Where Temple's bound loses for ¹A₁′, ³A₁′ and ³E′ in BH₃⁶⁺ (centred triangle, R = 2 bohr)

Two electrons move in the continuum around fixed nuclei: H(1), H(2) and H(3) form an equilateral triangle, at a distance R from B at its centre, where R = 2. In atomic units Ĥ = h₁ + h₂ + 1/r₁₂, with h = −∇²/2 − 5/r_B − 1/r_H(1) − 1/r_H(2) − 1/r_H(3). Energies omit the nuclear repulsion, 3·5/2 + 3·1/3.464 ≈ 8.366. The point group is D3h, with B at (0, 0, 0), H(1) at (2.00, 0, 0), H(2) at (−1.00, 1.73, 0) and H(3) at (−1.00, −1.73, 0). In each of the sectors ¹A₁′ (totally symmetric), ³A₁′ and ³E′ (transforming like x), the levels are E₀ ≤ E₁ ≤ …, with each multiplet counted once. How is a trial function's residual spread over kinetic energy, and what does weighting it gain?

Bounds are rounded outwards (lower ones and ρ down, upper ones up), and gaps and percentages come from the printed numbers. Gaps, w and w·m are rounded up, and shares of ‖r‖² down.

Certified lower bounds on the levels of h include −14.002 (1a₁′), −4.681 (1e′), −4.645 (2a₁′), −3.119 (2e′), −2.961 (3a₁′), −2.663 (3e′) and −2.514 (4a₁′). Their sums bound the levels of Ĥ, as the repulsion is positive. Bazley's projection, 1/r₁₂ ≥ (Q r₁₂ Q)⁻¹ with Q spanned by the pairs of 41 orbitals, restores part of it:

sector | some low configurations without repulsion | Bazley's E₀ ≥ | Bazley's E₁ ≥
¹A₁′ | (1a₁′)² −28.004, 1a₁′ 2a₁′ −18.647, 1a₁′ 3a₁′ −16.963 | −25.258 | −17.646
³A₁′ | 1a₁′ 2a₁′ −18.647, 1a₁′ 3a₁′ −16.963, 1a₁′ 4a₁′ −16.516 | −17.766 | −16.379
³E′ | 1a₁′ 1e′ −18.683, 1a₁′ 2e′ −17.121, 1a₁′ 3e′ −16.665 | −17.665 | −16.506

For a normalized ψ of K symmetrized correlated Gaussians, λ = ⟨Ĥ⟩ is an upper bound and r = (Ĥ − λ)ψ is the residual. If λ < ρ ≤ E₁, then (Ĥ − E₀)(Ĥ − ρ) ≥ 0, which gives Temple's E₀ ≥ λ − ‖r‖²/(ρ − λ). Even with half its kinetic energy, h is certified to stay above −30. So with T the electrons' kinetic energy and any s > 0, Ĥ + c ≥ (T + s)/2 for c = 60 + s/2. Dividing the product by Ĥ + c discounts the residual's short wavelengths, and gives the weighted bound E₀ ≥ λ − μ(ρ + c)/(ρ − λ) for a certified μ ≥ 2⟨r|(T + s)⁻¹|r⟩. Both norms are rounded up far enough to cover the rounding of λ.

Both norms come from m(t) = ⟨r|exp(−tT)|r⟩, in which kinetic energies above about 1/t are damped: ‖r‖² = m(0), and μ must be at least 2∫exp(−st)m(t)dt over t > 0. That integrand is convex, so trapezoids overestimate it, and any μ ≥ Σ w·m will do. The weight w is exp(−st) times the lengths of the intervals beside t, with 2/s for the unbounded one. Each sector's first table has m for several bases, and that sum for the largest, all rounded up. Its second compares some smaller bases' gaps with their error, estimated by the height δ of their λ above the best one.

¹A₁′ has ρ = −17.646, s = 20 and c = 70:

t | m, K = 4 | m, K = 16 | m, K = 64 | w | w·m
0 | 187 | 32.0 | 3.50 | 5.00×10⁻⁸ | 1.75×10⁻⁷
5×10⁻⁸ | not computed | not computed | 0.993 | 2.00×10⁻⁷ | 1.99×10⁻⁷
2×10⁻⁷ | not computed | not computed | 0.294 | 9.50×10⁻⁷ | 2.80×10⁻⁷
1×10⁻⁶ | not computed | not computed | 0.0708 | 4.80×10⁻⁶ | 3.40×10⁻⁷
5×10⁻⁶ | not computed | 8.78 | 0.0185 | 1.90×10⁻⁵ | 3.52×10⁻⁷
2×10⁻⁵ | not computed | 3.10 | 0.00534 | 9.50×10⁻⁵ | 5.08×10⁻⁷
0.0001 | 83.0 | 0.944 | 0.00134 | 0.000480 | 6.44×10⁻⁷
0.0005 | 28.6 | 0.215 | 0.000272 | 0.00189 | 5.15×10⁻⁷
0.002 | 7.81 | 0.0457 | 6.31×10⁻⁵ | 0.00913 | 5.77×10⁻⁷
0.01 | 1.57 | 0.00736 | 1.24×10⁻⁵ | 0.0393 | 4.88×10⁻⁷
0.05 | 0.250 | 0.00117 | 1.67×10⁻⁶ | 0.0516 | 8.62×10⁻⁸

The sum is at most 4.17×10⁻⁶. With μ = 4.17×10⁻⁶ and λ = −25.0310488 the gap is 4.17×10⁻⁶·52.354/7.3850488 ≤ 0.0000296, against Temple's 3.50/7.3850488 ≤ 0.474. So E₀ ∈ [−25.0310784, −25.0310488].

K | λ | δ | ‖r‖² | μ | Temple gap/δ | weighted gap/δ
1 | −22.810 | 2.22 | 339 | 3.73 | 30 | 17
2 | −24.505 | 0.526 | 299 | 1.10 | 83 | 16
4 | −24.913 | 0.118 | 187 | 0.260 | 218 | 16
8 | −25.018 | 0.0130 | 97.7 | 0.0328 | 1019 | 18

³A₁′ has ρ = −16.379, s = 20 and c = 70:

t | m, K = 8 | m, K = 32 | m, K = 128 | w | w·m
0 | 59.1 | 10.4 | 3.00 | 5.00×10⁻⁸ | 1.50×10⁻⁷
5×10⁻⁸ | not computed | not computed | 1.21 | 2.00×10⁻⁷ | 2.42×10⁻⁷
2×10⁻⁷ | not computed | not computed | 0.419 | 9.50×10⁻⁷ | 3.99×10⁻⁷
1×10⁻⁶ | not computed | not computed | 0.0468 | 4.80×10⁻⁶ | 2.25×10⁻⁷
5×10⁻⁶ | not computed | 0.928 | 0.00866 | 1.90×10⁻⁵ | 1.65×10⁻⁷
2×10⁻⁵ | 25.9 | 0.397 | 0.00267 | 9.50×10⁻⁵ | 2.54×10⁻⁷
0.0001 | 7.97 | 0.127 | 0.000752 | 0.000480 | 3.61×10⁻⁷
0.0005 | 1.31 | 0.0365 | 0.000228 | 0.00189 | 4.31×10⁻⁷
0.002 | 0.425 | 0.0116 | 7.17×10⁻⁵ | 0.00913 | 6.55×10⁻⁷
0.01 | 0.138 | 0.00223 | 1.41×10⁻⁵ | 0.0393 | 5.55×10⁻⁷
0.05 | 0.0342 | 0.000390 | 2.02×10⁻⁶ | 0.0516 | 1.05×10⁻⁷

The sum is at most 3.55×10⁻⁶. With μ = 3.55×10⁻⁶ and λ = −17.758227 the gap is 3.55×10⁻⁶·53.621/1.379227 ≤ 0.000139, against Temple's 3.00/1.379227 ≤ 2.18. So E₀ ∈ [−17.758366, −17.758227].

K | λ | δ | ‖r‖² | μ | Temple gap/δ | weighted gap/δ
2 | −17.388 | 0.370 | 191 | 0.751 | 512 | 108
4 | −17.706 | 0.0522 | 88.2 | 0.0668 | 1273 | 52
8 | −17.741 | 0.0172 | 59.1 | 0.0211 | 2523 | 48

³E′ has ρ = −16.506, s = 20 and c = 70:

t | m, K = 8 | m, K = 32 | m, K = 128 | w | w·m
0 | 66.8 | 11.4 | 2.93 | 2.00×10⁻⁷ | 5.86×10⁻⁷
2×10⁻⁷ | not computed | not computed | 0.503 | 1.00×10⁻⁶ | 5.03×10⁻⁷
1×10⁻⁶ | not computed | not computed | 0.0869 | 4.80×10⁻⁶ | 4.18×10⁻⁷
5×10⁻⁶ | not computed | 1.79 | 0.0214 | 1.90×10⁻⁵ | 4.07×10⁻⁷
2×10⁻⁵ | 35.6 | 0.805 | 0.00794 | 9.50×10⁻⁵ | 7.55×10⁻⁷
0.0001 | 14.8 | 0.290 | 0.00281 | 0.000480 | 1.35×10⁻⁶
0.0005 | 2.98 | 0.0874 | 0.00108 | 0.00189 | 2.05×10⁻⁶
0.002 | 0.890 | 0.0216 | 0.000439 | 0.00913 | 4.01×10⁻⁶
0.01 | 0.282 | 0.00407 | 0.000103 | 0.0393 | 4.05×10⁻⁶
0.05 | 0.0576 | 0.000700 | 1.43×10⁻⁵ | 0.0516 | 7.38×10⁻⁷

The sum is at most 1.49×10⁻⁵. With μ = 1.49×10⁻⁵ and λ = −17.650744 the gap is 1.49×10⁻⁵·53.494/1.144744 ≤ 0.000697, against Temple's 2.93/1.144744 ≤ 2.56. So E₀ ∈ [−17.651441, −17.650744].

K | λ | δ | ‖r‖² | μ | Temple gap/δ | weighted gap/δ
2 | −17.108 | 0.543 | 177 | 0.800 | 541 | 131
4 | −17.502 | 0.149 | 128 | 0.238 | 863 | 86
8 | −17.620 | 0.0307 | 66.8 | 0.0398 | 1953 | 62

At most 2.72 m(t) of ‖r‖² can lie at kinetic energies T < 1/t, so the rest lies higher. That share is shown for the largest basis, using a lower bound on its ‖r‖². The table also gives the factors by which the error and the two norms fall as K grows, and the enclosure's width relative to the ionization energy (the ion's ground energy, from a separate trial function, less this level's upper bound: −14.000 + 25.031 = 11.031 for ¹A₁′, −14.000 + 17.758 = 3.758 for ³A₁′, −14.000 + 17.650 = 3.650 for ³E′).

sector | share of ‖r‖² | K | δ falls by | μ by | ‖r‖² by | width | seconds for the largest basis
¹A₁′ | 1 − 2.72·0.294/3.49 ≥ 77% at T > 5000000 | 2 → 8 | 40 | 34 | 3.1 | 0.00027% | 21
³A₁′ | 1 − 2.72·0.0468/2.99 ≥ 95% at T > 1000000 | 2 → 8 | 22 | 36 | 3.2 | 0.0037% | 71
³E′ | 1 − 2.72·0.0869/2.92 ≥ 91% at T > 1000000 | 2 → 8 | 18 | 20 | 2.6 | 0.019% | 67